Temple's inequality by Wick ordering in two dimensions

(a) A particle in two dimensions has H = −∇² + V with V = x⁴/4 + y⁴ − x²y/5 − xy²/10 + y² (ħ²/2m = 1). E₀ is its lowest energy. Enclose E₀ from the mean and variance of H in a Gaussian.
(b) As in (a), with V = x⁴/4 + y⁴ − x²y/5 − xy²/10 + x² + y².
(c) As in (a), with V = x⁴/4 + y⁴ − x²y/5 − xy²/10 + 4x² + y².

Bounds are rounded outwards (lower ones down, upper ones up), and energy variances are rounded up. Gaps and percentages come from the rounded numbers as printed.

(a) The ground state is unchanged by every reversal of coordinates that keeps V; let E₁ be the next such level. With V₀ = 16x²/25 + y²,
  V − V₀ = (1/4)(x² − 2y/5 − 69/50)² + (y² − x/20 − 1/4)² + (19/400)(x − 5/19)² + (23/50)(y − 3/10)² − 4433/7600
V₀'s first such excited state is the one that grows as x times its Gaussian, at 4/5 + 1 + 8/5 = 17/5, so E₁ ≥ 17/5 − 4433/7600 > 14/5 = ρ. If E₁ ≥ ρ, then (H − E₀)(H − ρ) ≥ 0, so a state of mean energy η < ρ and variance σ² gives Temple's bounds η − σ²/(ρ − η) ≤ E₀ ≤ η.

If a Gaussian φ² gives x the variance α, the Wick powers :x²: = x² − α, :x³: = x³ − 3αx and :x⁴: = x⁴ − 6αx² + 3α² are orthogonal, with ⟨(:xⁿ:)²⟩ = n!αⁿ. Mixed powers are their products. In them, the constant term of Hφ/φ is η and the rest gives σ².

Take φ = e^(−x²/2 − y²), with variances (1/2, 1/4). Then
  Hφ/φ = x⁴/4 + y⁴ − x²y/5 − xy²/10 − x² − 3y² + 3
    = (1/4):x⁴: + :y⁴: − (1/5):x²y: − (1/10):xy²: − (1/4):x²: − (3/2):y²: − (1/40):x: − (1/10):y: + 17/8
  σ² = (1/4)²(3/2) + (3/32) + (1/5)²(1/8) + (1/10)²(1/16) + (1/4)²(1/2) + (3/2)²(1/8) + (1/40)²(1/2) + (1/10)²(1/4) ≤ 0.509
with 55% of that from :y²:. So η = 17/8 and E₀ ≥ 17/8 − 0.509/(14/5 − 17/8) = 7403/5400 > 1.370.

Take φ = e^(−x²/2 − 7y²/8), with variances (1/2, 2/7). Then
  Hφ/φ = x⁴/4 + y⁴ − x²y/5 − xy²/10 − x² − 33y²/16 + 11/4
    = (1/4):x⁴: + :y⁴: − (1/5):x²y: − (1/10):xy²: − (1/4):x²: − (39/112):y²: − (1/35):x: − (1/10):y: + 1641/784
  σ² = (1/4)²(3/2) + (384/2401) + (1/5)²(1/7) + (1/10)²(4/49) + (1/4)²(1/2) + (39/112)²(8/49) + (1/35)²(1/2) + (1/10)²(2/7) ≤ 0.315
with 51% of that from :y⁴:. So η = 1641/784 and E₀ ≥ 1641/784 − 0.315/(14/5 − 1641/784) > 1.647.

So 1.647 ≤ E₀ ≤ 2.094, a gap of 22% of the zero-point energy. Numerically (uncertified) E₀ ≈ 2.0577. On the same scale the lower bounds 1.370 and 1.647 miss it by 33% and 20%, and the upper bounds 2.125 and 2.094 by 3.3% and 1.8%.

(b) With V₀ = 25x²/16 + 25y²/16,
  V − V₀ = (1/4)(x² − 2y/5 − 53/40)² + (y² − x/20 − 13/32)² + (39/400)(x − 5/24)² + (21/100)(y − 53/84)² − 3719/5376
V₀'s first such excited state is the one that grows as x times its Gaussian, at 5/4 + 5/4 + 5/2 = 5, so E₁ ≥ 5 − 3719/5376 > 43/10 = ρ.

Take φ = e^(−x²/2 − y²), with variances (1/2, 1/4). Then
  Hφ/φ = x⁴/4 + y⁴ − x²y/5 − xy²/10 − 3y² + 3
    = (1/4):x⁴: + :y⁴: − (1/5):x²y: − (1/10):xy²: + (3/4):x²: − (3/2):y²: − (1/40):x: − (1/10):y: + 21/8
  σ² = (1/4)²(3/2) + (3/32) + (1/5)²(1/8) + (1/10)²(1/16) + (3/4)²(1/2) + (3/2)²(1/8) + (1/40)²(1/2) + (1/10)²(1/4) ≤ 0.759
with 37% of that from :x²:. So η = 21/8 and E₀ ≥ 21/8 − 0.759/(43/10 − 21/8) = 29103/13400 > 2.171.

Take φ = e^(−5x²/8 − 7y²/8), with variances (2/5, 2/7). Then
  Hφ/φ = x⁴/4 + y⁴ − x²y/5 − xy²/10 − 9x²/16 − 33y²/16 + 3
    = (1/4):x⁴: + :y⁴: − (1/5):x²y: − (1/10):xy²: + (3/80):x²: − (39/112):y²: − (1/35):x: − (2/25):y: + 6249/2450
  σ² = (1/4)²(384/625) + (384/2401) + (1/5)²(16/175) + (1/10)²(16/245) + (3/80)²(8/25) + (39/112)²(8/49) + (1/35)²(2/5) + (2/25)²(2/7) ≤ 0.226
with 71% of that from :y⁴:. So η = 6249/2450 and E₀ ≥ 6249/2450 − 0.226/(43/10 − 6249/2450) > 2.421.

So 2.421 ≤ E₀ ≤ 2.551, a gap of 5.1% of the zero-point energy. Numerically (uncertified) E₀ ≈ 2.5330. On the same scale the lower bounds 2.171 and 2.421 miss it by 14% and 4.4%, and the upper bounds 2.625 and 2.551 by 3.6% and 0.71%.

(c) With V₀ = 4x² + 9y²/4,
  V − V₀ = (1/4)(x² − 2y/5 − 2/5)² + (y² − x/20 − 29/40)² + (79/400)(x − 29/158)² + (4/25)(y − 1/4)² − 46/79
V₀'s first such excited state is the one that grows as y times its Gaussian, at 2 + 3/2 + 3 = 13/2, so E₁ ≥ 13/2 − 46/79 > 59/10 = ρ.

Take φ = e^(−x² − y²), with variances (1/4, 1/4). Then
  Hφ/φ = x⁴/4 + y⁴ − x²y/5 − xy²/10 − 3y² + 4
    = (1/4):x⁴: + :y⁴: − (1/5):x²y: − (1/10):xy²: + (3/8):x²: − (3/2):y²: − (1/40):x: − (1/20):y: + 223/64
  σ² = (1/4)²(3/32) + (3/32) + (1/5)²(1/32) + (1/10)²(1/32) + (3/8)²(1/8) + (3/2)²(1/8) + (1/40)²(1/4) + (1/20)²(1/4) ≤ 0.401
with 70% of that from :y²:. So η = 223/64 and E₀ ≥ 223/64 − 0.401/(59/10 − 223/64) > 3.318.

Take φ = e^(−x² − 5y²/6), with variances (1/4, 3/10). Then
  Hφ/φ = x⁴/4 + y⁴ − x²y/5 − xy²/10 − 16y²/9 + 11/3
    = (1/4):x⁴: + :y⁴: − (1/5):x²y: − (1/10):xy²: + (3/8):x²: + (1/45):y²: − (3/100):x: − (1/20):y: + 16561/4800
  σ² = (1/4)²(3/32) + (243/1250) + (1/5)²(3/80) + (1/10)²(9/200) + (3/8)²(1/8) + (1/45)²(9/50) + (3/100)²(1/4) + (1/20)²(3/10) ≤ 0.221
with 88% of that from :y⁴:. So η = 16561/4800 and E₀ ≥ 16561/4800 − 0.221/(59/10 − 16561/4800) > 3.359.

So 3.359 ≤ E₀ ≤ 3.451, a gap of 2.7% of the zero-point energy. Numerically (uncertified) E₀ ≈ 3.4365. On the same scale the lower bounds 3.318 and 3.359 miss it by 3.4% and 2.3%, and the upper bounds 3.485 and 3.451 by 1.4% and 0.42%.